Making a bootstrap see the offset charge of a loop of three Josephson junctions

Superconducting islands 1 and 2 and the ground, 0, are joined by the junctions 1–0 (area 0.5), 1–2 and 2–0 (area 2). A junction of the default area, 1, has capacitance C and Josephson energy 1, in units of e²/2C. H = 4(n − g)ᵀc⁻¹(n − g) + V, where c is the capacitance matrix in units of C, nⱼ = −i ∂/∂φⱼ counts Cooper pairs, with no cut-off, the offset charges are g = (0.5, 0.5), and
  V = −0.5 cos φ₁ − 2 cos φ₂ − cos(φ₁ − φ₂).
Bound the ground energy E₀.

Bounds, including those on the charging energy, ε and the shift, are rounded outwards (lower ones down, upper ones up). Gaps and percentages come from the printed numbers.

Here c = [1.5, −1; −1, 3], so the charging energy at g = 0 is (24n₁² + 16n₁n₂ + 12n₂²)/7. With the offsets it is (24n₁² + 16n₁n₂ + 12n₂² − 32n₁ − 20n₂ + 13)/7. With uⱼ = exp(iφⱼ), n − g has the same commutators as n, so squares alone can't prove more than the ground energy at g = 0. But charges are integers, which makes each of these products P nonnegative:
  n₁(n₁ − 1), n₂(n₂ − 1), (n₁ + n₂ − 1)(n₁ + n₂ − 2), (n₁ − n₂)(n₁ − n₂ − 1)

Subtracting
  1.7n₁(n₁ − 1)
leaves the charging energy (121n₁² + 160n₁n₂ + 120n₂² − 201n₁ − 200n₂ + 130)/70, which is at least 0.425 for all real n. Its offset can only raise the energy, so E₀ ≥ 0.425 + min ε, where ε is the local energy of any exp F under (121n₁² + 160n₁n₂ + 120n₂²)/70 + V. Take
  F = 0.24 cos φ₁ + 0.57 cos φ₂ + 0.52 cos(φ₁ − φ₂)
  ∂₁F = −0.24 sin φ₁ − 0.52 sin(φ₁ − φ₂)
  ∂₂F = −0.57 sin φ₂ + 0.52 sin(φ₁ − φ₂)
  ε = (−84825 − 44540 cos φ₁ − 191792 cos φ₂ + 8712 cos 2φ₁ + 27360 cos(φ₁ + φ₂) − 97060 cos(φ₁ − φ₂) + 48735 cos 2φ₂ + 12792 cos(2φ₁ − φ₂) + 29640 cos(φ₁ − 2φ₂) + 27378 cos(2φ₁ − 2φ₂))/175000
A sum of squares proves ε ≥ −1.72, so E₀ ≥ −1.295. On the charge states (0, 0), (0, 1), (1, −1), (1, 0), (1, 1),
  H = [13/7, −1, −0.5, −0.25, 0; −1, 5/7, 0, −0.5, −0.25; −0.5, 0, 3, −1, 0; −0.25, −0.5, −1, 5/7, −1; 0, −0.25, 0, −1, 13/7],
and the vector (0.5, 0.82, 0.34, 1, 0.48) gives E₀ ≤ −0.64.

Level L imposes ⟨O†O⟩ ≥ 0 on products of up to L of V's exponentials, or up to L − 1 and one charge, and ⟨O†PO⟩ ≥ 0 on products of up to L − 1. The duals are checked exactly. The gap is the distance to the best upper bound, relative to the shift E₀(g) − E₀(0) ≈ 0.229.

L | free moments | lower bound without P | with P | gap | seconds
1 | 20 | −1.47 | −1.295 | 1.6 | 0.02
2 | 98 | −1.1756 | −0.9436 | 0.11 | 0.3
3 | 248 | −1.1519 | −0.9231 | 0.019 | 8

A trial state with all |nⱼ| ≤ 15 gives E₀ ≤ −0.9188. At g = 0, the last bound without P and a similar trial state put E₀(0) in [−1.1519, −1.1478], so the shift lies in [0.2247, 0.2331]. At level 2 the heaviest term with P is about 1.9 O†PO, with P = n₁(n₁ − 1) and O ≈ 1 − 0.1u₁u₂⁻¹ − 0.1u₁⁻¹u₂, rounded to tenths and without any smaller terms.

kept at level 2 (selected cases) | lower bound | part of the full gain
no P | −1.1756 | 0%
only ⟨P⟩ ≥ 0 | −1.0528 | 52.9%
only single islands' P | −0.9436 | 100%
only P = n₁(n₁ − 1) | −0.9444 | 99.7%
only P = n₂(n₂ − 1) | −1.1507 | 10.7%
only P = (n₁ + n₂ − 1)(n₁ + n₂ − 2) | −1.1756 | 0%
everything | −0.9436 | 100%

The last optimum without P has ⟨n⟩ = g, and its least ⟨P⟩ is ⟨n₁(n₁ − 1)⟩ = −0.15, which no integer charge allows.

As the first offset varies, with the products P shifted to follow it:

g₁ | E₀, from level 2 and a trial state
0 | [−1.140, −1.118]
0.1 | [−1.130, −1.103]
0.2 | [−1.094, −1.061]
0.3 | [−1.037, −1.001]
0.4 | [−0.974, −0.943]